Certified correlations of the spin-(5/2, ½, 1) Heisenberg bond-alternating diamond chain

Each cell n ∈ ℤ has spins aₙ, bₙ and cₙ of lengths 5/2, ½ and 1 (ħ = 1), and

H = Σₙ [aₙ·bₙ + aₙ·cₙ + 1.5 (bₙ·aₙ₊₁ + cₙ·aₙ₊₁) + 0.25 bₙ·cₙ].

Bound the mean of O = aₙ·cₙ, averaged over n, in every ground state, and then other correlations.

Bounds, including those on probabilities, are rounded outwards (lower ones down, upper ones up). Widths and probabilities come from the printed bounds.

The spectrum of O runs from −3.5 to 2.5. A matrix-product state of bond dimension χ = 48 has energy at most U = −10.946 per cell. A ground state of H is a trial state for H + tΣₙO, so if that operator's energy is at least L(t), then t⟨O⟩ ≥ L(t) − U.

For t = 2, that operator is the sum of the translates of

K = a₁·b₁ + 3 a₁·c₁ + 1.5 b₁·a₂ + 1.5 c₁·a₂ + 0.25 b₁·c₁.

The lowest sectors of K begin at −12.350 for total spin 3/2, −14.827 for 5/2 and −17.3894 for 7/2. So ⟨O⟩ ≥ (−17.390 + 10.946)/2 ≥ −3.222.

For t = −0.5, take

K = a₁·b₁ + 0.5 a₁·c₁ + 1.5 b₁·a₂ + 1.5 c₁·a₂ + 0.25 b₁·c₁.

The lowest sectors of K begin at −7.147 for total spin 3/2, −8.499 for 5/2 and −9.8644 for 7/2. So ⟨O⟩ ≤ (−9.865 + 10.946)/(−0.5) ≤ −2.162.

Averaged over translations, any state's density matrix on the consecutive sites a₁, b₁, c₁, a₂, b₂, c₂, a₃ (written a₁…a₃) has equal marginals on its first and last four spins. Minimizing the energy over all such matrices, at round values of t picked with hindsight from the optimization below, gives:

t | L(t) | ⟨O⟩
−1 | −8.695 | ≤ −2.251
−0.5 | −9.726 | ≤ −2.440
−0.2 | −10.4907 | ≤ −2.276
0.5 | −12.492 | ≥ −3.092
1 | −14.012 | ≥ −3.066
2 | −17.164 | ≥ −3.109

With t optimized for each side (in places only coarsely), and shown rounded, the interval closes as follows. Each row rests on separate certificates, which are not printed. Widths are fractions of the operator's spectral range.

best cluster tried of each length, by L(0) | L(0) | best t found (lower, upper) | ⟨O⟩ | width | time
a₁…a₂ | −11.190 | 1.496, −0.685 | −3.216 to −2.214 | 17% | 1 s
c₁…a₃ | −11.187 | 1.54, −0.725 | −3.216 to −2.269 | 16% | 0.2 s
b₁…a₃ | −11.183 | 1.56, −0.721 | −3.204 to −2.273 | 16% | 0.5 s
a₁…a₃ | −11.038 | 0.987, −0.47 | −3.066 to −2.442 | 10% | 8 s

Without any U, a₁…a₃ allows −3.5 to 2.5; with U = −9.24999 (χ = 1), −3.491 to −0.708; with U = −10.359 (χ = 2), −3.351 to −1.665; with U = −10.904 (χ = 4), −3.105 to −2.360.

The same method bounds other means. The last two columns, from the density matrix that gives L(0) and from the trial state, are uncertified.

operator | spectral range | proved on a₁…a₃ | width | at L(0) | trial state
aₙ·bₙ | 3 | −1.586 to −1.149 | 15% | −1.398 | −1.361
aₙ·cₙ | 6 | −3.066 to −2.442 | 10% | −2.795 | −2.722
bₙ·aₙ₊₁ | 3 | −1.680 to −1.356 | 11% | −1.549 | −1.553
cₙ·aₙ₊₁ | 6 | −3.289 to −2.846 | 7.4% | −3.098 | −3.106
bₙ·cₙ | 1.5 | 0.480 to 0.5 | 1.3% | 0.500 | 0.500
(cₙ·aₙ₊₁)² | 11.25 | 9.619 to 11.342 | 15% | 10.574 | 10.601
cₙ·bₙ₊₁ | 1.5 | 0.322 to 0.486 | 11% | 0.429 | 0.427
aₙ·aₙ₊₁ | 15 | 5.508 to 6.134 | 4.2% | 5.896 | 5.690
bₙ·bₙ₊₁ | 1 | 0.162 to 0.248 | 8.6% | 0.215 | 0.213

These averages over n have consequences. The spins aₙ and bₙ add up to 2 with mean probability 79.9 to 94.6%. The spins bₙ and aₙ₊₁ are entangled for at least some n, as −1.356 < −1.25, the limit for separable states. The spins cₙ and aₙ₊₁ are entangled for at least some n, as −2.846 < −2.5. The term 0.25 bₙ·cₙ has a positive mean energy, at least 0.120.